Quantum Max Cut on a graph with 7 vertices and 16 edges

On 7 qubits, hᵢⱼ = (1 − SWAPᵢⱼ)/2 projects on a singlet. Bound the top eigenvalue λ of Σ hᵢⱼ over the 16 edges 1–2, 1–3, 1–4, 2–3, 2–5, 2–6, 2–7, 3–4, 3–6, 3–7, 4–5, 4–6, 4–7, 5–6, 5–7, 6–7.

Bounds are rounded outwards (lower ones down, upper ones up). Percentages come from the printed bounds, and the share of λ that the matching achieves is rounded down.

Any state's score bounds λ from below. A maximum cut, {1,5,6,7} | {2,3,4}, misses 2–3, 3–4, 5–6, 5–7, 6–7, and scores 11/2 as a product state. Singlets on the matching 2–7, 3–6, 4–5 leave 1/4 on the other edges, and score 3 + 13/4 = 6.25.

From above, a star of d edges has Σh ≤ (d+1)/2, so the positive parts of 2⟨h⟩ − 1 form a fractional matching. Its dual, yᵢ + yⱼ ≥ 1 with y = 1/2 on every vertex, gives λ ≤ (16 + 3.5)/2 = 9.75.

Squares of Hermitian operators are nonnegative, and expand by h² = h and {hᵢⱼ, hᵢₖ} = (hᵢⱼ + hᵢₖ − hⱼₖ)/2. Images are under the 4 symmetries generated by (6 7) and (2 4).
  (9 − 5(h₁₂ + h₁₄) − 4h₁₃)² = 81 − 42.5(h₁₂ + h₁₄) − 36h₁₃ − 10(h₂₃ + h₃₄) − 12.5h₂₄, weight 11
  (7 − 3(h₁₂ + h₂₅ + h₂₆ + h₂₇) − 2h₂₃)² = 49 − 16.5(h₁₂ + h₂₅ + h₂₆ + h₂₇) − 12h₂₃ − 3(h₁₃ + h₃₅ + h₃₆ + h₃₇) − 4.5(h₁₅ + h₁₆ + h₁₇ + h₅₆ + h₅₇ + h₆₇), weight 23, 2 images
  (8 − 3(h₁₃ + h₂₃ + h₃₄) − 4(h₃₆ + h₃₇))² = 64 − 18(h₁₃ + h₂₃ + h₃₄) − 22(h₃₆ + h₃₇) − 4.5(h₁₂ + h₁₄ + h₂₄) − 6(h₁₆ + h₁₇ + h₂₆ + h₂₇ + h₄₆ + h₄₇) − 8h₆₇, weight 23
  (2 − (h₂₅ + h₄₅ + h₅₆ + h₅₇))² = 4 − 1.5(h₂₅ + h₄₅ + h₅₆ + h₅₇) − 0.5(h₂₄ + h₂₆ + h₂₇ + h₄₆ + h₄₇ + h₆₇), weight 246
  (7 − 3(h₂₆ + h₃₆ + h₄₆) − 4(h₅₆ + h₆₇))² = 49 − 12(h₂₆ + h₃₆ + h₄₆) − 14(h₅₆ + h₆₇) − 4.5(h₂₃ + h₂₄ + h₃₄) − 6(h₂₅ + h₂₇ + h₃₅ + h₃₇ + h₄₅ + h₄₇) − 8h₅₇, weight 17, 2 images
The weighted sum is ≥ 0, with constant 11×81 + 2×23×49 + 23×64 + 246×4 + 2×17×49 = 7267. Dropping non-edges, each coefficient of −h should reach 950:
  1–2, 1–4: 11×42.5 + 23×16.5 + 23×4.5 = 950.5
  1–3: 11×36 + 2×23×3 + 23×18 = 948, short by 2
  2–3, 3–4: 11×10 + 23×12 + 23×18 + 2×17×4.5 = 953
  2–5, 4–5: 23×16.5 + 246×1.5 + 2×17×6 = 952.5
  2–6, 2–7, 4–6, 4–7: 23×16.5 + 23×6 + 246×0.5 + 17×12 + 17×6 = 946.5, short by 3.5 each
  3–6, 3–7: 2×23×3 + 23×22 + 17×12 + 17×6 = 950
  5–6, 5–7: 2×23×4.5 + 246×1.5 + 17×14 + 17×8 = 950
  6–7: 2×23×4.5 + 23×8 + 246×0.5 + 2×17×14 = 990
Since h ≤ 1, λ ≤ (7267 + 16)/950 < 7.6664.

Diagonalization certifies 7.24059 ≤ λ ≤ 7.24060. Measured from the lower end, the stars are 35% off and these squares 5.9%. At level k of a hierarchy, a semidefinite program finds the best sum of squares of degree-k polynomials in Paulis or swaps:
  Pauli level 1 (12 moments): λ ≤ 9.2805, 28% off
  swap level 1 (53 moments): λ ≤ 7.4079, 2.3% off
  Pauli level 2 (53 moments): λ ≤ 7.3817, 1.9% off
  swap level 2 (89 moments, 0.6 s): λ ≤ 7.24060, <0.001% off

Uncertified ⟨h⟩ at swap level 1 (in brackets, the top eigenstate), for one edge of each symmetry class: 0.67 (0.63) on 1–2, 0.46 (0.41) on 1–3, 0.26 (0.26) on 2–3, 0.46 (0.57) on 2–5, 0.45 (0.52) on 2–6, 0.63 (0.63) on 3–6, 0.50 (0.29) on 5–6, 0.12 (0.00) on 6–7. The relaxation puts 7.817 on the 21 pairs within {1…7}, where a total spin ≥ 1/2 allows (7 − 1)(7 + 3)/8 = 7.5. That constraint alone gives 7.24060, closing over 99% of the gap.

Total spin 7/2 scores 0. For each lower total spin S, the top eigenvalue, and its bound from swap level 1 with ⟨hS²⟩ = S(S+1)⟨h⟩ imposed:
  S = 5/2, irrep [6,1], dimension 7 − 1 = 6: 3.5; bound 3.501
  S = 3/2, irrep [5,2], dimension 21 − 7 = 14: 6; bound 6.001
  S = 1/2, irrep [4,3], dimension 35 − 21 = 14: x/2 ≈ 7.241, where x³ − 38x² + 478x − 1990 = 0; bound 7.241
Only S = 1/2 has a bound reaching λ.

By the printed squares alone, the matching achieves 6.25/7.6664 ≥ 81.5% of λ.